Effective mass along ∇x from the ground state's density, in a rhombohedral lattice with space group R3̄c

In the infinite continuum, H = −∇² + (∇²√ρ)/√ρ has ground state √ρ, where

ρ = 1 + 0.15 C₁
C₁ = cos(3x − 2y − z) − cos(3x − y + z) − cos(2x − 3y − z) + cos(2x + y + z) + cos(x − 3y + z) − cos(x + 2y − z)

The coordinates are the phases of the reciprocal basis vectors, in which ∇² = ∂x² + ∂x∂y + ∂y² + 0.25∂z². For small k along ∇x the lowest band is φ|k|². Bound φ = m/m*, which is also a mean-field condensate's superfluid fraction at this density.

Bounds and percentage ranges are rounded outwards (lower limits down, upper ones up). Percentages come from the printed numbers.

For periodic u, the state √ρ exp(iκ(x + u)) has energy κ²J, where J = ⟨ρ|∇(x + u)|²⟩ is a mean over the cell. The best u is exact to order κ², so φ = min J. Subdividing the cell proves 0.34 ≤ ρ ≤ 1.66, so φ ≥ 0.34. By Cauchy–Schwarz, any conserved current also gives a lower bound. A uniform one gives φ ≥ 1/⟨1/ρ⟩ ≥ 0.91. At fixed x, ρ averages to 1, so no u(x) improves on φ ≤ 1.

Any u has a residual r = ∇·ρ∇(x + u), and correcting it would lower J by exactly ⟨r (−∇·ρ∇)⁻¹ r⟩. Replacing ρ there by its extremes puts the minimum between J − R/0.34 and J − R/1.66, where R = ⟨r (−∇²)⁻¹ r⟩. These 21 waves are needed, with −∇²f = tf:

wave | t | mean square
f₁ = sin(3x − y + z) − sin(2x + y + z) | 7.25 | 1
f₂ = sin(3x − 2y − z) − sin(x + 2y − z) | 7.25 | 1
f₃ = sin(2x − 3y − z) + sin(x − 3y + z) | 7.25 | 1
f₄ = sin(x − 2z) | 2 | 1/2
f₅ = sin(y + 2z) + sin(x − y + 2z) | 2 | 1
f₆ = sin(2x − y) + sin(x + y) | 3 | 1
f₇ = sin(3x − y − 2z) + sin(2x + y − 2z) | 8 | 1
f₈ = sin(3x − 2y + 2z) + sin(x + 2y + 2z) | 8 | 1
f₉ = sin(2x − 3y + 2z) − sin(x − 3y − 2z) | 8 | 1
f₁₀ = sin(4x − 2y) + sin(2x + 2y) | 12 | 1
f₁₁ = sin(4x − 2z) | 17 | 1/2
f₁₂ = sin(4y + 2z) + sin(4x − 4y + 2z) | 17 | 1
f₁₃ = sin(5x − y) + sin(4x + y) | 21 | 1
f₁₄ = sin(5x − 4y) + sin(x + 4y) | 21 | 1
f₁₅ = sin(4x − 5y) − sin(x − 5y) | 21 | 1
f₁₆ = sin(5x + 2z) | 26 | 1/2
f₁₇ = sin(5y − 2z) + sin(5x − 5y − 2z) | 26 | 1
f₁₈ = sin(6x − 3y) + sin(3x + 3y) | 27 | 1
f₁₉ = sin(6x − 2y + 2z) + sin(4x + 2y + 2z) | 29 | 1
f₂₀ = sin(6x − 4y − 2z) + sin(2x + 4y − 2z) | 29 | 1
f₂₁ = sin(4x − 6y − 2z) − sin(2x − 6y + 2z) | 29 | 1

∇x·∇C₁ = 2.5 f₁ − 2 f₂ + 0.5 f₃. So u = 0 has r = 0.375 f₁ − 0.3 f₂ + 0.075 f₃ and R = 0.375²×1/7.25 + 0.3²×1/7.25 + 0.075²×1/7.25 ≈ 0.03259, giving 0.904 ≤ φ ≤ 0.981, which gains nothing from below. Next vary u in f₁, f₂ and f₃.

−∇·(C₁∇f₁) = (1/2) f₅ − 2 f₈ − 2 f₉ + 3 f₁₀ + (17/4) f₁₂ − (21/4) f₁₃ − (21/4) f₁₄ + 13 f₁₆ + (27/4) f₁₈ − (29/4) f₁₉
−∇·(C₁∇f₂) = (1/2) f₅ − (3/4) f₆ + 2 f₇ − 2 f₉ − (17/2) f₁₁ + (21/4) f₁₃ + (21/4) f₁₅ − (13/2) f₁₇ − (27/4) f₁₈ + (29/4) f₂₀
−∇·(C₁∇f₃) = f₄ − (3/4) f₆ − 2 f₇ + 2 f₈ + 3 f₁₀ − (17/4) f₁₂ − (21/4) f₁₄ + (21/4) f₁₅ + (13/2) f₁₇ − (29/4) f₂₁

With coefficients c₁, c₂ and c₃, J = 1 − 0.75 c₁ + 0.6 c₂ − 0.15 c₃ + 7.25 c₁² + 7.25 c₂² + 7.25 c₃². Near its minimum, u = 0.052 f₁ − 0.041 f₂ + 0.01 f₃ has J ≈ 0.96742 and
r = −0.002 f₁ − 0.00275 f₂ + 0.0025 f₃ − 0.0015 f₄ − 0.000825 f₅ − 0.0034875 f₆ + 0.0153 f₇ + 0.0126 f₈ + 0.0033 f₉ − 0.0279 f₁₀ − 0.052275 f₁₁ − 0.026775 f₁₂ + 0.0732375 f₁₃ + 0.048825 f₁₄ + 0.0244125 f₁₅ − 0.1014 f₁₆ − 0.049725 f₁₇ − 0.0941625 f₁₈ + 0.05655 f₁₉ + 0.0445875 f₂₀ + 0.010875 f₂₁.
Then R ≈ 0.00145 (its largest parts being 23% from f₁₈, 18% from f₁₃ and 14% from f₁₆), so 0.9631 ≤ φ ≤ 0.9666. The best u has the symmetry of ∇x·∇ρ, and all such waves up to a cutoff give:

symmetrized waves in u | J ≤ | φ ≥ | φ ≤ | width/(1 − φ) | time
16 with t ≤ 7.25 | 0.9675 | 0.9631 | 0.9666 | 10% | 1 ms
41 with t ≤ 13.25 | 0.9673 | 0.9633 | 0.9665 | 9.3% | 6 ms
98 with t ≤ 23.25 | 0.9668 | 0.9642 | 0.9663 | 6.1% | 3 ms
219 with t ≤ 41.25 | 0.96585 | 0.96562 | 0.96580 | 0.53% | 15 ms
376 with t ≤ 59.25 | 0.965775 | 0.965721 | 0.965764 | 0.13% | 25 ms

So 1.035449 ≤ m*/m ≤ 1.035496. Second order in ρ − 1 gives 1 − 0.03259, which is provably too high, by 4.8% to 5.0% of 1 − φ. Along ∇z, φ lies in [0.9975, 0.9976], so that direction is lighter.

Changing the modulation gives:

ρ | second order | certified φ
1 + 0.075 C₁ | 0.9919 | [0.9917, 0.9918]